The best shape of cluster for the spinless t–V model on a two-dimensional net with four-rings, 8-rings and three sites per cell at n = 1/2

Spinless fermions move on an infinite two-dimensional lattice with sites A, B and C in each cell. Each cell's bonds, with the far end's cell offset in brackets, are of three types:
  α: A–B
  β: B–C, A–C(0,1)
  γ: A–B(1,1), B–A(1,1)
Coordination numbers are 4 for A and B, and 2 for C.

  H = Σ_bonds [−t T_ij + V q_i q_j],

with T_ij = c†_i c_j + h.c. and q_i = n_i − ½. Here t = 1 and V = 1. There are n = 1/2 fermions per site, or 3/2 per cell, and e is the ground-state energy per site.

Which of these clusters of seven sites gives the highest lower bound on e? Sites are named by position, so B10 is site B of cell (1,0).
  (a) A00 B00 A11 B22 A33 B44 C44
  (b) A00 B00 B01 C01 A11 A12 C13
  (c) A00 B00 C00 A01 A11 B12 C12
  (d) A00 A11 B11 C11 C12 B22 A33
  (e) A00 C01 A11 B11 C11 C12 A22
  (f) A00 B00 A11 B11 C11 B22 A33
  (g) A00 B00 C00 A11 B11 C11 B22
  (h) A00 B00 C00 A11 B11 A22 B22
  (i) A00 B00 A11 B11 C11 A22 B22

Bounds are rounded outwards (lower ones down, upper ones up). Gaps come from the printed numbers.

Averaging a ground state over the lattice's symmetries keeps its energy and gives equivalent terms equal means. The equivalent sites are A ~ B. So if a cluster operator h has the same total coefficient, for each type of term, as one cell of H, then 3e = ⟨h⟩, which is at least the lowest level λ of h over all sectors of particle number. Particle–hole symmetry makes a chemical potential unnecessary. A cluster's means refer to the lowest state of h, or to a mixture if there are several. A cell has one α bond, two β bonds and two γ bonds, so with the sites numbered as listed, equal weights are:
cluster | bonds | shape | weight of a bond (α, β, γ) | of a site (A, C)
(a) | α 12, β 67, γ 23 34 45 56 | path | 1, 2, 1/2 | 1/3, 1
(b) | α 12, β 14 34 67, γ 25 36 | path | 1, 2/3, 1 | 2/5, 1/2
(c) | α 12, β 23 57 67, γ 25 46 | tree | 1, 2/3, 1 | 2/5, 1/2
(d) | α 23, β 25 34, γ 13 26 67 | tree | 1, 1, 2/3 | 2/5, 1/2
(e) | α 34, β 12 36 45, γ 14 47 | tree | 1, 2/3, 1 | 1/2, 1/3
(f) | α 12 34, β 45, γ 14 23 36 67 | 4-ring, three dangling sites | 1/2, 2, 1/2 | 1/3, 1
(g) | α 12 45, β 23 56, γ 15 24 47 | 4-ring, three dangling sites | 1/2, 1, 2/3 | 2/5, 1/2
(h) | α 12 45 67, β 23, γ 15 24 47 56 | two 4-rings, one dangling site | 1/3, 2, 1/2 | 1/3, 1
(i) | α 12 34 67, β 45, γ 14 23 37 46 | two 4-rings, one dangling site | 1/3, 2, 1/2 | 1/3, 1

Upper bounds come from trial states. Uncorrelated sites, filled at random, have energy 0. A Hartree–Fock state in a doubled cell (densities that differ by up to 0.50 on equivalent sites) gives e ≤ −0.8801. Separate strips holding 9/10 of the bonds, in matrix-product states of bond dimension 50, give e ≤ −0.8308. A gap is the distance from a lower bound to −0.8801, relative to the energy 0.8801 gained over the uncorrelated sites.

N lists the particle numbers in one optimal mixture, with uncertified probabilities.
cluster | equal weights | optimized weights | gap | N | seconds
(a) | −1.5731 | −1.4432 | 64% | 2 (0.02), 3 (0.48), 4 (0.48), 5 (0.02) | <0.1
(b) | −1.3263 | −1.3142 | 49% | 3 (0.50), 4 (0.50) | <0.1
(c) | −1.2950 | −1.1695 | 33% | 2 (0.04), 3 (0.46), 4 (0.46), 5 (0.04) | 0.1
(d) | −1.2755 | −1.1771 | 34% | 3 (0.50), 4 (0.50) | 0.1
(e) | −1.1879 | −1.0428 | 18% | 1 (0.05), 3 (0.45), 4 (0.45), 6 (0.05) | <0.1
(f) | −1.4003 | −1.1788 | 34% | 3 (0.499), 4 (0.500), others (0.001) | 0.1
(g) | −1.2564 | −1.1563 | 31% | 2 (0.05), 3 (0.45), 4 (0.45), 5 (0.05) | 0.1
(h) | −1.3645 | −1.1747 | 33% | 2 (0.01), 3 (0.49), 4 (0.49), 5 (0.01) | 0.2
(i) | −1.3083 | −1.0527 | 20% | 2 (0.26), 3 (0.24), 4 (0.24), 5 (0.26) | 0.1

Cluster (e) is best either way. More bonds do not settle it: (h) has 8, against 6 in (e). Reweighting helps (i) most, by 0.2556.

The weights of (a) round to
  h = −T_12 − 2 T_67 − 0.67 T_23 − 1.33 T_56 + q_1 q_2 + 2 q_6 q_7 + 0.67 q_2 q_3 + 1.33 q_5 q_6.
With 0, 1, 2, … fermions the lowest levels are about 1.25, −2.47, −4.330, −4.330, −4.330, −4.330, −2.47, 1.25. The proved minimum gives e ≥ −4.3296/3 = −1.4432.

The weights of (i) round to
  h = −0.08(T_12 + T_67)/2 − 0.92 T_34 − 2 T_45 − 1.95(T_14 + T_46)/2 − 0.05(T_23 + T_37)/2 − 0.11(q_1 q_2 + q_6 q_7)/2 + 1.11 q_3 q_4 + 2 q_4 q_5 + 1.95(q_1 q_4 + q_4 q_6)/2 + 0.05(q_2 q_3 + q_3 q_7)/2.
The levels are about 1.25, −3.157, −3.158, −3.158, −3.158, −3.158, −3.157, 1.25. The proved minimum gives e ≥ −3.1584/3 = −1.0528. A separate certificate, not shown, has less rounded coefficients, and its own minimum over all particle numbers gives −1.0527.

For (e), h is the sum over rows of the coefficient times the average of the operators.
operators | equal share | mean at equal shares (uncertified) | optimized coefficient, rounded
T_ij on β bonds, total −2:
  T_12 | 1/3 | 0.91 | −0.11
  T_36 | 1/3 | 0.91 | −0.1
  T_45 | 1/3 | 0.42 | −1.79
T_ij on γ bonds, total −2:
  T_14 | 1/2 | 0.39 | −0.98
  T_47 | 1/2 | 0.69 | −1.02
q_i q_j on β bonds, total 2:
  q_1 q_2 | 1/3 | −0.21 | −0.15
  q_3 q_6 | 1/3 | −0.21 | −0.11
  q_4 q_5 | 1/3 | −0.07 | 2.26
q_i q_j on γ bonds, total 2:
  q_1 q_4 | 1/2 | −0.06 | 1.19
  q_4 q_7 | 1/2 | −0.14 | 0.81
The terms that leave no choice add −T_34 + q_3 q_4.
The levels are about 1.25, −3.131, −3.131, −3.128, −3.128, −3.131, −3.131, 1.25. The proved minimum gives e ≥ −3.1314/3 = −1.0438. A separate certificate with less rounded coefficients gives −1.0428. Equal weights let ⟨T_36⟩ exceed ⟨T_45⟩ by 0.49, and the optimum brings both to about 0.76.

The gap 0.1627 of (e) splits among the terms of H by the difference of their uncertified means:
term | coefficient per site | mean in the bound | in the best trial state | part of the gap
T_ij on α bonds | −1/3 | 0.342 | 0.295 | 0.016
T_ij on β bonds | −2/3 | 0.760 | 0.553 | 0.138
T_ij on γ bonds | −2/3 | 0.345 | 0.350 | −0.003
q_i q_j on α bonds | 1/3 | −0.073 | −0.082 | −0.003
q_i q_j on β bonds | 2/3 | −0.177 | −0.138 | 0.026
q_i q_j on γ bonds | 2/3 | −0.075 | −0.091 | −0.011

Two shapes can share H, each adding its own λ. Pairing (e) with (c) gives −1.0373 and with (b) −1.0374, and pairing it with (a), (d), (f), (g), (h) or (i) gains nothing at this precision.

Result: −1.0373 ≤ e ≤ −0.8801, a gap of 18%. The lower bound comes from pairing (e) with (c), by a separate certificate that is not shown.

With V tripled, the optimized bounds become (a) −2.0135, (b) −1.8323, (c) −1.6872, (d) −1.6735, (e) −1.5648, (f) −1.6956, (g) −1.6781, (h) −1.6944 and (i) −1.6090, so the lead is unchanged.